Ground-state bootstrap of two coupled Kerr oscillators with two- and three-photon driving

Bosonic modes a and b have, with no cut-off on the number of quanta,
  H = a†²a² − 2a†a − 0.5(a†³ + a³) + 2b†²b² − 4b†b + (b†² + b²) − 0.25(a†b + b†a).
Bound its lowest eigenvalue E₀ on both sides.

Bounds, including derived ones, are rounded outwards (lower ones down, upper ones up). Widths and growth factors come from the printed numbers.

Means are taken in a ground state, averaged over complex conjugation, so they are real. The equations of motion are
  [a, H] = 2a†a² − 1.5a†² − 2a − 0.25b
  [b, H] = 4b†b² − 0.25a + 2b† − 4b
Stationarity, ⟨[O, H]⟩ = 0, gives
  O = a: 2⟨a†a²⟩ − 1.5⟨a²⟩ − 2⟨a⟩ − 0.25⟨b⟩ = 0
  O = b: 4⟨b†b²⟩ − 0.25⟨a⟩ − 2⟨b⟩ = 0
  O = a²: 4⟨a†a³⟩ − 3⟨a†a²⟩ − 2⟨a²⟩ − 0.5⟨ab⟩ − 3⟨a⟩ = 0
  O = a†b: −2⟨a†b†a²⟩ + 4⟨b†²ab⟩ + 1.5⟨a²b⟩ − 0.25⟨a†a⟩ + 2⟨ab⟩ − 2⟨b†a⟩ + 0.25⟨b†b⟩ = 0
  O = ab: 2⟨a†a²b⟩ + 4⟨b†ab²⟩ − 1.5⟨b†a²⟩ − 0.25⟨a²⟩ − 6⟨ab⟩ + 2⟨b†a⟩ − 0.25⟨b²⟩ = 0
No operator lowers the ground energy, so ⟨O†[H, O]⟩ ≥ 0:
  O = a: −2⟨a†²a²⟩ + 1.5⟨a³⟩ + 2⟨a†a⟩ + 0.25⟨b†a⟩ ≥ 0
  O = a†: 2⟨a†²a²⟩ − 1.5⟨a³⟩ + 2⟨a†a⟩ − 0.25⟨b†a⟩ − 2 ≥ 0
  O = b: −4⟨b†²b²⟩ + 0.25⟨b†a⟩ − 2⟨b²⟩ + 4⟨b†b⟩ ≥ 0
  O = b†: 4⟨b†²b²⟩ − 0.25⟨b†a⟩ + 2⟨b²⟩ + 4⟨b†b⟩ − 4 ≥ 0
  O = a†a: 4.5⟨a³⟩ + 0.25⟨b†a⟩ ≥ 0
  O = a†b: 2⟨a†²b†a²b⟩ − 4⟨a†b†²ab²⟩ − 1.5⟨b†a³b⟩ + 0.25⟨a†b†a²⟩ − 2⟨a†ab²⟩ + 6⟨a†b†ab⟩ − 0.25⟨b†²ab⟩ − 4⟨b†²b²⟩ + 0.25⟨b†a⟩ − 2⟨b²⟩ + 2⟨b†b⟩ ≥ 0

For a short certificate, H equals −15 + v†Gv, where the positive pivots of G's Gaussian elimination show that it is a sum of squares:
  v = (a², b†b, a†a, b, a, b†, a†, 1), G = [0.429, 0, 0, 0, 0.0134, 0, −0.5, 0.068; 0, 2, 0, −0.005, 0.005, 0.005, −0.005, −4.14; 0, 0, 0.571, 0.027, −0.0474, −0.027, 0.034, −1.65; 0, −0.005, 0.027, 1.655, −0.371, 1, 0.213, −0.07; 0.0134, 0.005, −0.0474, −0.371, 0.107, −0.213, −0.068, 0.132; 0, 0.005, −0.027, 1, −0.213, 0.625, 0.121, 0.065; −0.5, −0.005, 0.034, 0.213, −0.068, 0.121, 0.622, −0.166; 0.068, −4.14, −1.65, −0.07, 0.132, 0.065, −0.166, 13.753], pivots ≈ 0.43, 2.0, 0.57, 1.7, 0.020, 0.014, 0.0085, 0.40
So E₀ ≥ −15.

By themselves, squares O†O with O above degree 2 add nothing, since their leading terms can't cancel. They count in the rows that impose both ⟨O†O⟩ ≥ 0 and ⟨O†[H, O]⟩ ≥ 0. The table has the least and greatest ⟨H⟩ that the constraints allow, for all O up to a degree, from exactly checked semidefinite duals. The width between them is relative to 1.12, the best upper bound's gain over the best coherent state, whose energy is about −8.129.

constraints | free moments | lower | upper | width | seconds
squares only | 37 | −11.164 | none | — | 0.04
both, degree 2 | 55 | −11.096 | −2.354 | 7.8 | 0.2
both, degree 3 | 129 | −9.762 | −6.263 | 3.1 | 2
both, degree 4 | 241 | −9.256 | −8.004 | 1.1 | 29

A trial state with 30 oscillator states a mode gives E₀ ≤ −9.244. With constraints left out at degree 3, each bound's distance from the opposite end of the best interval, [−9.256, −9.244], grows by the factor in brackets:

restriction | lower | upper
O above degree 2 only annihilates | −10.562 (×2.5) | −2.706 (×2.2)
O above degree 2 has at most one creation operator | −10.454 (×2.3) | −4.287 (×1.7)
no O above degree 2 mixes modes | −9.897 (×1.3) | −6.076 (×1.1)
⟨O†[H, O]⟩ ≥ 0 only to degree 2, stationarity kept | −9.780 (×1.0) | −4.746 (×1.5)
⟨O†O⟩ only to degree 2 | −11.061 (×3.5) | −5.962 (×1.1)

With ⟨H⟩ at most the trial state's energy, the constraints bound other means, beside uncertified values.

mean of | certified at degree 3 | an optimum with squares only
a†a | [1.61, 2.59] | 2.82
b†b | [1.43, 2.05] | 1.83
a†²a² | [2.1, 5.2] | 5.28
a† + a | [−1.7, 2.2] | −0.11
a†² + a² | [−2.4, 2.8] | −0.25
a†b + b†a | [−0.6, 3.5] | 2.15
a†b† + ab | [−3.3, 1.1] | −1.64
a†b†ab | [2.4, 5.1] | 5.12

The best coherent state, rounded to a = −0.7 + 1.3i and b = 1.3i, gives E₀ ≤ −8.086. On the Fock states |1, 2⟩, |2, 1⟩, |2, 3⟩, |4, 2⟩, |5, 1⟩,
  H = [−6, −0.5, 0, −√6, 0; −0.5, −6, √6, 0, −√15; 0, √6, −2, 0, 0; −√6, 0, 0, 0, −0.25√10; 0, −√15, 0, −0.25√10, 6],
and the vector (0.38, 1, −0.39, 0.14, 0.28) gives E₀ ≤ −8.2. The ratio ⟨a†²a²⟩/⟨a†a⟩² is in [0.3, 2.1], which doesn't decide between bunching and antibunching.